Using the spin of an open shell in a 2-RDM bound: 7 electrons in 6 orbitals of NC···H···NH₂ with H1 1.46 Å from C and 1.13 Å from N4

The reacting complex NC···H···NH₂, with H1 1.46 Å from C and 1.13 Å from N4, in a straight line. Bond lengths in Å: C–N3 1.14. We keep 7 electrons in 6 localized ROHF/cc-pVDZ orbitals of the doublet, and freeze the other 16. Filled in the mean field: 1 = σ(H1–N4), 2 = σ(H1–C), 3 = π(C–N3). Half filled: 4 = p(N4). Empty: 5 = π*(C–N3), 6 = σ*(C–H1–N4).

H = Σ h_pq E_pq + ½ Σ (pq|rs)(E_pq E_rs − δ_qr E_ps), where E_pq = a_p†a_q + b_p†b_q, and a and b annihilate up and down electrons. Our bounds are for this finite model, defined by these rounded integrals, with h_pq = h_qp, (pq|rs) = (qp|rs) = (rs|pq) and all others zero. Repulsion integrals under 12 were replaced by their mean field. All energies are in millihartree.
h11 = −3246, h22 = −2857, h33 = −2206, h44 = −2657, h55 = −1924, h66 = −2282, h12 = −182, h13 = 2, h14 = 83, h16 = −32, h23 = −3, h24 = 32, h26 = 34, h34 = 29, h35 = −250, h45 = 5, h46 = −64, h56 = −1
(11|11) = 780, (11|22) = 352, (11|33) = 191, (11|44) = 591, (11|55) = 208, (11|66) = 575, (22|22) = 590, (22|33) = 363, (22|44) = 304, (22|55) = 418, (22|66) = 512, (33|33) = 527, (33|44) = 182, (33|55) = 524, (33|66) = 279, (44|44) = 633, (44|55) = 198, (44|66) = 448, (55|55) = 557, (55|66) = 317, (66|66) = 656
(12|12) = 20, (14|14) = 73, (16|16) = 104, (23|23) = 21, (24|24) = 46, (25|25) = 44, (26|26) = 97, (35|35) = 148, (46|46) = 41, (56|56) = 12
(11|12) = 24, (11|16) = 106, (11|24) = −79, (11|26) = −85, (11|34) = −12, (11|35) = 38, (11|46) = −36, (22|14) = −36, (22|16) = −68, (22|24) = 73, (22|26) = 39, (22|35) = 107, (22|46) = 57, (33|14) = −18, (33|16) = −33, (33|24) = 57, (33|26) = 63, (33|35) = −43, (33|46) = 39, (44|14) = 25, (44|16) = 96, (44|24) = −86, (44|26) = −35, (44|35) = 33, (44|46) = −67, (55|12) = −13, (55|14) = −21, (55|16) = −40, (55|24) = 69, (55|26) = 77, (55|35) = −20, (55|46) = 47, (66|12) = 47, (66|14) = −54, (66|16) = −36, (66|26) = −74, (66|35) = 75, (66|46) = 18
(12|14) = −25, (12|16) = −22, (12|26) = −32, (14|16) = 17, (14|24) = −12, (16|24) = −33, (16|26) = 16, (16|35) = −13, (16|46) = −42, (23|25) = 29, (23|56) = 14, (24|26) = 39, (24|35) = 21, (24|46) = 28, (25|36) = 13, (25|45) = 13, (25|56) = 21, (26|35) = 26, (35|46) = 14

How cheaply can we narrow the window on the energy E of the lowest doublet, and how much comes from its spin alone? The variational 2-RDM (two-electron reduced density matrix) lower bound, or bootstrap, is a semidefinite program. Its unknowns are the one- and two-body moments (expectation values), and it minimizes ⟨H⟩ under conditions that the true state meets. The moments that it finds, the minimizer, need not be those of any state. They can be taken real, and averaged over spin rotations. For an open shell, averaging over rotations makes the program smaller but the bound weaker. We start with the sum rules ⟨N⟩ = 7, ⟨E_pq N⟩ = 7⟨E_pq⟩ and ⟨S²⟩ = ¾, and with ⟨O†O⟩ ≥ 0 for every O that removes two electrons (the P condition), adds two (Q) or moves one (G). Our plan from the start is to take the state with Sz = S in place of the average over rotations. In the first step we compare that with some cheap conditions, and then we set a target for the gap. At each later step we try further conditions, going on to larger ones, up to a limit, if none gains much. We shortlist them by their results, and from that list keep the cheapest that meets the target, or else the cheapest that gains at least half as much as the best.

For orbital 1, say, α1 = a1†a1, β1 = b1†b1, α1′ = 1 − α1, n1 = E11, m1 = 2 − n1, q1 = n1 − 1, S1 is its spin, and z1, s1 and d1 project on zero, single and double occupation. A configuration lists the number of electrons in each orbital. The upper bound comes from a truncated configuration-interaction (CI) trial state, here CISD (up to two electrons moved from 222100), at −11844.89. Its main configurations, with their weights rounded down, are 222100 95.4%, 220120 2.4%, 212200 0.53%, 202102 0.25%, 112201 0.23%, 212101 0.21%. We build several such states with the help of full CI, which is affordable here, and pick one with a small error. Full CI also guides the search, by showing how much is left to gain. Numbers are computed in floating point unless they are called proved. Proved bounds are rounded outwards. Unproved energies and gains can be off by 1 in their last digit, as we round them so that they add up. Working uses the printed numbers, an expectation value given without working uses the unrounded moments, and a 0 may be a small number rounded.

Step 1. P, Q and G give −11857.44, which leaves a gap of 12.55. We show a few of the moments, rounded, in units of 10⁻⁴. We mostly pick ones that differ a lot from the trial state's, or that a test below depends on.
moment | meaning | trial state | minimizer
q4 | excess electrons in p(N4) | 109 | 465
s4 | p(N4) singly occupied | 9878 | 9529
m2n5 | holes in σ(H1–C) times electrons in π*(C–N3) | 51 | 338
S1·S5 | spin correlation of σ(H1–N4) and π*(C–N3) | 0 | 6
S3·S4 | spin correlation of π(C–N3) and p(N4) | −1 | 105
S4·S5 | spin correlation of p(N4) and π*(C–N3) | 1 | 74
E61² | a pair from σ(H1–N4) to σ*(C–H1–N4) | −796 | −1266
Against the trial state, the minimizer changes the terms of H that move no electrons by +24.6. Among the others, it saves most on moving a pair from σ(H1–N4) to σ*(C–H1–N4) (−4.9), then an electron from p(N4) to σ*(C–H1–N4) (−4.0), then an electron from σ(H1–C) to σ*(C–H1–N4) (−3.7).

In this step we search separately for inequalities that involve the total spin, and reserve up to two numbered tests for them, even if other kinds of test promise more. To find the other numbered tests, we scan thousands of simple inequalities and equations at the minimizer, and pick a few that it breaks, favouring short ones with a large estimated gain.

(1) While π*(C–N3) holds one electron, the other orbitals have spin 0 or 1, to make ½ in all. Then S5·S = ½(S² + S5² − (S − S5)²) is ¾ or −¼. So S5·S ≤ ¾ s5.
⟨S5·S⟩ = ⟨¾ s5 + S1·S5 + S2·S5 + S3·S5 + S4·S5 + S5·S6⟩ = ¾(10) + 6 + 10 + (−13) + 74 + (−4) = 80.5
⟨¾ s5 − S5·S⟩ = ¾(10) − 80.5 = −73, which is impossible. The trial state gives 15.2. Mixing in 73/88.2 ≈ 83% of the trial state would repair it, so alone it can close at most that much of the gap.

(2) Let T = S3 + S5, the spin of π(C–N3) and π*(C–N3), and R = S − T. They must couple to spin ½, so T·S = ½(S² + T² − R²) is 0 if T² = 0, and otherwise has these ranges: T² = ¾, −¼ to ¾; T² = 2, −½ to 1. So T² − T·S ≥ 0.
⟨T·R⟩ = ⟨S1·S3 + S2·S3 + S3·S4 + S3·S6 + S1·S5 + S2·S5 + S4·S5 + S5·S6⟩ = −11 + (−45) + 105 + (−3) + 6 + 10 + 74 + (−4) = 132
With T·S = T² + T·R, ⟨T² − T·S⟩ = ⟨−T·R⟩ = −132, which is impossible. The trial state gives 14.4.

(3) An odd number of electrons in σ(H1–C), π(C–N3) and π*(C–N3) leaves a net spin. With Y = m2 + m3 − n5 − 1 and T = S2 + S3 + S5, Y + 2Tz is odd, so its square is at least 1, and averaging over rotations gives 3Y² + 4T² ≥ 3.
⟨Y²⟩ = ⟨1 − m2 − m3 + 3 n5 + 2 z2 + 2 z3 + 2 d5 + 2 m2m3 − 2 m2n5 − 2 m3n5⟩ = 10000 − 461 − 728 + 3(657) + 2(123) + 2(309) + 2(323) + 2(186) − 2(338) − 2(1257) = 9474
⟨T²⟩ = ⟨¾ s2 + ¾ s3 + ¾ s5 + 2 S2·S3 + 2 S2·S5 + 2 S3·S5⟩ = ¾(216) + ¾(109) + ¾(10) + 2(−45) + 2(10) + 2(−13) ≈ 155
⟨3Y² + 4T² − 3⟩ = 3(9474) + 4(155) − 30000 = −958, which is impossible. The trial state gives 23.5.

Erdahl's T2 condition is ⟨O†O + OO†⟩ ≥ 0 for any sum O of products of a creator followed by two annihilators. The three-body terms cancel. Braces limit O to some orbitals. Three sets in braces give the orbitals for each of O's three factors. Doublet or quartet limits O to that spin. We can ask that a few orbitals have a positive reduced density matrix, with only the electron numbers and spins that the other orbitals can complete. Its higher moments are new unknowns, shared with any other condition on those orbitals.
A condition's cost is its number of Lagrange multipliers: one for an equation or inequality, and r(r + 1)/2 for each spin block with r rows, which makes 2034 for P, Q and G. Its least eigenvalue is that of its matrix at the current minimizer, in the moments' units, with a row for each distinct product of operators. Its gain is the rise in the bound when we add it and solve again. A density matrix has a row for each allowed state. Higher moments are chosen to make the least eigenvalue as large as possible, even where kept conditions share them.
Instead of averaging over rotations, we can take the member |ψ⟩ of the multiplet with Sz = S. Its up and down moments are then separate unknowns, the sum rules say that N↑ − 4, N↓ − 3 and S₊ = Σ a_p†b_p annihilate it, and each block has one change in Sz instead of one spin.
To search for good orbitals for a type of condition, we estimate the gains of many choices, solve with up to three of the most promising, and list the best. Other candidates may just take the orbitals of a numbered test. In all we solve with 17 conditions, and list 11.
condition | cost | least eigenvalue | gain
(2) alone | 1 | – | 0.79
(1) alone | 1 | – | 0.16
(3) alone | 1 | – | 0.70
(1) for every choice of orbitals | 6 | – | 0.55
(2) for every choice of orbitals | 15 | – | 0.97
(3) for every choice of orbitals | 20 | – | 0.81
density matrix of {1,4,6} | 104 | −2.9 | 2.09
quartet T2 on {1,2,4,6} | 300 | −74 | 2.65
density matrices of {1,2,6}, {1,4,6}, {3,4,5} and {3,5,6} | 416 | −11 | 4.51
T2 on {5,6}†{5,6}{1,2,3,4,6} | 912 | −106 | 2.22
P, Q and G for Sz = S | 5772 | – | 5.43
Taking Sz = S gains most in this table, but we put a low cap on the others' cost. Adding all of T1 instead, as defined below, would gain 7.93 at a cost of 2695. As planned, we take Sz = S from now on, and the gap falls to 7.12. We set a target of 2.

Step 2.
moment | meaning | trial state | minimizer
q4 | excess electrons in p(N4) | 109 | 271
q4n5 | excess electrons in p(N4) times electrons in π*(C–N3) | 8 | 220
α2 − β2 | spin density of σ(H1–C) | 106 | 167
α4 − β4 | spin density of p(N4) | 9850 | 9663
E61² | a pair from σ(H1–N4) to σ*(C–H1–N4) | −796 | −1075

(4) In a doublet, the spins of σ(H1–C) and π(C–N3) are correlated equally along every axis, since 3 S2z S3z − S2·S3 has spin 2, which can't couple ½ to ½.
⟨3 S2z S3z − S2·S3⟩ = ⟨½ α2′α3′ − ½ β2′α3′ − ½ α2′β3′ + a2†b3†b2a3 + ½ β2′β3′⟩ = ½(11) − ½(70) − ½(42) + 3 + ½(65) = −15, which is impossible.

(5) X = α3′ + β4 + β6 − β1′ − α5 takes integer values, so X(X − 1) ≥ 0.
⟨½X(X − 1)⟩ = ⟨β1′ + α5 − β1′α3′ − β1′β4 + β1′α5 − β1′β6 + α3′β4 − α3′α5 + α3′β6 − β4α5 + β4β6 − α5β6⟩ = 91 + 343 − 49 − 82 + 64 − 62 + 98 − 291 + 19 − 150 + 39 − 48 = −28, which is impossible. The trial state gives 8.4. So alone it can close at most 28/36.4 ≈ 77% of the gap.

T1 is like T2, but for products of three annihilators. T2′ extends T2 by letting each of its two squares add its own single annihilators, on any of the same orbitals, to O. Spin-resolved P, Q and G count only the part of O|ψ⟩ whose spin equals its Sz = M ≥ 0. With O′ = [S₊, O] and O″ = [S₊, O′], its squared norm is ⟨O†O⟩ − ⟨O′†O′⟩/(2M + 2) + ⟨O″†O″⟩/(2(2M + 2)(2M + 3)). The quadrupole sum rules say that all two-body operators of spin 2 have zero expectation in a doublet.
We solve with 14 conditions, and list 10.
condition | cost | least eigenvalue | gain
(5) alone | 1 | – | 0.21
T2 on {4,5} | 116 | −7.5 | 0.01
quadrupole sum rules | 120 | – | 0.43
T2′ on {2,6}†{3}{5} | 216 | −8.8 | 0.05
density matrix of {1,4,6} | 218 | – | 1.00
T1 on {3,5}{2,3,6}{2,5,6} | 526 | −34 | 1.32
T2 on {1,2,3,4,6}†{3,5}{3,5} | 680 | −44 | 0.73
spin-resolved Q | 786 | −19 | 0.14
spin-resolved P | 786 | −17 | 0.18
spin-resolved G | 3294 | −20 | 0.69
We keep the density matrix of {1,4,6}, and the gap falls to 6.12.

Step 3.
moment | meaning | trial state | minimizer
s4 | p(N4) singly occupied | 9878 | 9741
m3q4 | holes in π(C–N3) times excess electrons in p(N4) | 16 | 199
n5n6 | electrons in π*(C–N3) times electrons in σ*(C–H1–N4) | 14 | 169
α2 − β2 | spin density of σ(H1–C) | 106 | 162
α4 − β4 | spin density of p(N4) | 9850 | 9687

(6) This tests the amplitude for moving two electrons from σ(H1–C) and π*(C–N3) to π(C–N3) and σ*(C–H1–N4) with the T2′ operators u = b6†b3b5, v = a6†b3a5, w = a2†a3b3 and x = α2′b2, writing (u,v) for ⟨u†v + vu†⟩.
(u,u) = ⟨β3β5β6′ + β3′β5′β6⟩ = ⟨β5 − β3′β5 + β3′β6 − β5β6⟩ = 301 − 292 + 17 − 26 = 0
(v,v) = ⟨β3α5α6′ + β3′α5′α6⟩ = ⟨α5 − β3′α5 + β3′α6 − α5α6⟩ = 335 − 304 + 33 − 54 = 10
(w,w) = ⟨α2′α3β3 + α2α3′β3′⟩ = ⟨α2′ − α2′α3′ − α2′β3′ + α3′β3′⟩ = 85 − 12 − 43 + 273 = 303
(x,x) = ⟨α2′β2 + α2′β2′⟩ = ⟨α2′⟩ = 85
(u,v) = ⟨a5†b6†b5a6⟩ = 3
(u,w) = ⟨−a3†b6†b5a2⟩ = 66
(u,x) = 0
(v,w) = ⟨−a3†a6†a5a2⟩ = 71
(v,x) = 0
(w,x) = ⟨−a3†b3†b2a2⟩ = −62
For O = 3u + 2v − w − x, (O,O) = 9(0) + 4(10) + 303 + 85 + 12(3) − 6(66) − 6(0) − 4(71) − 4(0) + 2(−62) = −340, which is impossible. The trial state gives 171. So alone it can close at most 340/511 ≈ 67% of the gap.

(7) This tests the amplitude for moving two electrons from π(C–N3) and π*(C–N3) to σ(H1–C) and σ*(C–H1–N4) with the T1 operators u = b2b4b6 and v = b3b4b5.
(u,u) = ⟨β2β4β6 + β2′β4′β6′⟩ = ⟨β2′ − β2′β4 − β2′β6 + β4β6⟩ = 248 − 204 − 73 + 26 = −3, which is already impossible
(v,v) = ⟨β3β4β5 + β3′β4′β5′⟩ = ⟨β3′ − β3′β4 − β3′β5 + β4β5⟩ = 340 − 125 − 292 + 80 = 3
(u,v) = ⟨b2†b6†b5b3⟩ = −12
For O = u + v, (O,O) = −3 + 3 + 2(−12) = −24, which is impossible. The trial state gives 4.5. So alone it can close at most 24/28.5 ≈ 84% of the gap.

We solve with 25 conditions, and list 12. From a long list like this one we also drop some at random, but never the best of all.
condition | cost | least eigenvalue | gain
(6) alone | 1 | – | 0.18
(7) alone | 1 | – | 0.12
(6) with any coefficients | 10 | −25 | 0.21
quadrupole sum rules | 120 | – | 0.44
T1 on {4}{2,3}{5,6} | 176 | −13 | 0.17
density matrix of {2,3,5} | 218 | – | 0.84
T1 on {3,5}{2,3,6}{2,5,6} | 526 | −30 | 0.92
T1 on {1,2,4,6} | 620 | −26 | 1.18
T2 on {1,2,3,4,6}†{3,5}{3,5} | 680 | −36 | 0.73
spin-resolved Q | 786 | −14 | 0.16
spin-resolved P | 786 | −14 | 0.13
spin-resolved G | 3294 | −17 | 0.52
We keep the density matrix of {2,3,5}, and the gap falls to 5.28.

Step 4.
moment | meaning | trial state | minimizer
q4 | excess electrons in p(N4) | 109 | 213
s4 | p(N4) singly occupied | 9878 | 9767
α2 − β2 | spin density of σ(H1–C) | 106 | 155
α4 − β4 | spin density of p(N4) | 9850 | 9709
E53² | a pair from π(C–N3) to π*(C–N3) | −3061 | −3194
Against the trial state, the minimizer changes the terms of H that move no electrons by +12.2. Among the others, it saves most on moving a pair from π(C–N3) to π*(C–N3) (−2.0), then an electron from σ(H1–C) to σ*(C–H1–N4) (−1.9), then an electron from σ(H1–N4) to σ*(C–H1–N4) (−1.6).

(8) In a doublet, the spins of σ(H1–N4) and σ(H1–C) are correlated equally along every axis, since S1·S2 − 3 S1z S2z has spin 2, which can't couple ½ to ½.
⟨S1·S2 − 3 S1z S2z⟩ = ⟨−½ α1′α2′ + ½ β1′α2′ + ½ α1′β2′ − a1†b2†b1a2 − ½ β1′β2′⟩ = −½(22) + ½(19) + ½(29) − 4 − ½(34) = −8, which is impossible.

We solve with 11 conditions, and list 8.
condition | cost | least eigenvalue | gain
quadrupole sum rules | 120 | – | 0.32
density matrix of {1,2,6} | 218 | – | 0.82
T1 on {1,2,4,6} | 620 | −24 | 1.12
spin-resolved P | 786 | −14 | 0.10
spin-resolved Q | 786 | −9.5 | 0.11
T1 on {2,6}{1,2,5,6}{1,4,5,6} | 1650 | −27 | 1.41
T2′ on {3,5}†{2,6}{1,2,4} | 2090 | −24 | 0.41
spin-resolved G | 3294 | −20 | 0.50
We keep the density matrix of {1,2,6}, and the gap falls to 4.46.

Step 5.
moment | meaning | trial state | minimizer
q4 | excess electrons in p(N4) | 109 | 200
s4 | p(N4) singly occupied | 9878 | 9779
α2 − β2 | spin density of σ(H1–C) | 106 | 169
α4 − β4 | spin density of p(N4) | 9850 | 9714
E53² | a pair from π(C–N3) to π*(C–N3) | −3061 | −3198

(9) In a doublet, the spins of σ(H1–C) and σ*(C–H1–N4) are correlated equally along every axis, since 3 S2z S6z − S2·S6 has spin 2, which can't couple ½ to ½.
⟨3 S2z S6z − S2·S6⟩ = ⟨−½ α2′α6 + ½ β2′α6 + ½ α2′β6 + a2†b6†b2a6 − ½ β2′β6⟩ = −½(62) + ½(93) + ½(42) + (−8) − ½(67) = −5, which is impossible.

We solve with 17 conditions, and list 11.
condition | cost | least eigenvalue | gain
quadrupole sum rules | 120 | – | 0.22
density matrix of {2,4,6} | 218 | – | 0.34
spin-resolved P | 786 | −11 | 0.03
spin-resolved Q | 786 | −10 | 0.15
T1 on {2,6}{1,2,5,6}{1,4,5,6} | 1650 | −17 | 0.71
T2′ on {3,5}†{2,6}{3,5,6} | 1750 | −21 | 0.21
T2 on {2,3,4,6}†{3,5}{2,3,5} | 2136 | −20 | 0.33
T1 on {2,3,4,5,6} | 2660 | −30 | 1.16
spin-resolved G | 3294 | −18 | 0.34
T2′ on {2,3,4,6}†{2,3,5}{2,3,5} | 3578 | −23 | 0.54
T2 on {3,5,6}†{2,6}{1,2,3,5,6} | 5292 | −20 | 0.36
We keep T1 on {2,6}{1,2,5,6}{1,4,5,6}, and the gap falls to 3.75.

Step 6.
moment | meaning | trial state | minimizer
s4 | p(N4) singly occupied | 9878 | 9792
m3n5 | holes in π(C–N3) times electrons in π*(C–N3) | 1009 | 1133
α2 − β2 | spin density of σ(H1–C) | 106 | 161
α4 − β4 | spin density of p(N4) | 9850 | 9733
E53² | a pair from π(C–N3) to π*(C–N3) | −3061 | −3201

(10) This tests the amplitude for moving two electrons from σ(H1–C) and π*(C–N3) to π(C–N3) and σ*(C–H1–N4) with the T1 operators u = a2b3b5, v = b3a4b5, w = b2b3a5 and x = a3b3b6.
(u,u) = ⟨α2β3β5 + α2′β3′β5′⟩ = ⟨β5 + α2′β3′ − α2′β5 − β3′β5⟩ = 295 + 26 − 28 − 285 = 8
(v,v) = ⟨β3α4β5 + β3′α4′β5′⟩ = ⟨β3′ − β3′α4 − β3′β5 + α4β5⟩ = 311 − 297 − 285 + 282 = 11
(w,w) = ⟨β2β3α5 + β2′β3′α5′⟩ = ⟨α5 + β2′β3′ − β2′α5 − β3′α5⟩ = 320 + 34 − 57 − 286 = 11
(x,x) = ⟨α3β3β6 + α3′β3′β6′⟩ = ⟨β6 + α3′β3′ − α3′β6 − β3′β6⟩ = 84 + 273 − 16 − 17 = 324
(u,v) = ⟨a4†a2β3′ − a4†a2β5⟩ = −9 − (−16) = 7
(u,w) = ⟨−a2†b5†b2a5⟩ = 5
(u,x) = ⟨a3†b6†b5a2⟩ = −58
(v,w) = ⟨a4†b5†b2a5⟩ = −5
(v,x) = ⟨−a4†b5†b6a3⟩ = 13
(w,x) = ⟨−a3†b6†b2a5⟩ = 2
For O = 5u − 3v − 2w + x, (O,O) = 25(8) + 9(11) + 4(11) + 324 − 30(7) − 20(5) + 10(−58) + 12(−5) − 6(13) − 4(2) = −369, which is impossible. The trial state gives 126. So alone it can close at most 369/495 ≈ 75% of the gap.

We solve with 13 conditions, and list 10.
condition | cost | least eigenvalue | gain
(10) alone | 1 | – | 0.08
(10) with any coefficients | 10 | −9.0 | 0.09
quadrupole sum rules | 120 | – | 0.09
T2 on {1,2,3,4,6}†{3,5}{3,5} | 680 | −14 | 0.15
spin-resolved P | 786 | −4.6 | 0.01
spin-resolved Q | 786 | −5.9 | 0.06
T2′ on {3,5}†{2,6}{3,5} | 1128 | −20 | 0.21
T2 on {2,4,6} | 1422 | −6.2 | 0.03
T1 on {2,3,4,5,6} | 2660 | −26 | 0.97
spin-resolved G | 3294 | −14 | 0.17
We keep T1 on {2,3,4,5,6}, and the gap falls to 2.78.

We stop here, at our limit of six steps.

The bound falls short of the target. All three spin-resolved conditions and the quadrupole sum rules, in place of our additions, would leave 5.90. Leaving out each addition in turn would lose 0.34, 0.01, 0.13, 0.52 and 0.97. For comparison, P, Q and G for Sz = S would leave 2.29 with all of T1 at a cost of 8610, or 1.34 with all of T2′ at a cost of 109632.

For the conditions that we kept, the Lagrange multipliers write H as a constant plus terms with nonnegative expectation values (a sum-of-squares certificate, too long to print). Rounding them and the trial state, checking in exact arithmetic and rounding the result outwards proves −11847.68 ≤ E ≤ −11844.89.
Evaluating the certificate in the trial state shows where the remaining gap is, rounded so as to add up: 0.02 in P, 0.30 in Q, 1.36 in G, 0.16 in the density matrix of {1,4,6}, 0.05 in the density matrix of {2,3,5}, 0.16 in the density matrix of {1,2,6}, 0.38 in T1 on {2,6}{1,2,5,6}{1,4,5,6} and 0.35 in T1 on {2,3,4,5,6}. Full CI gives −11846.20, so 1.31 of the gap is the trial state's own error.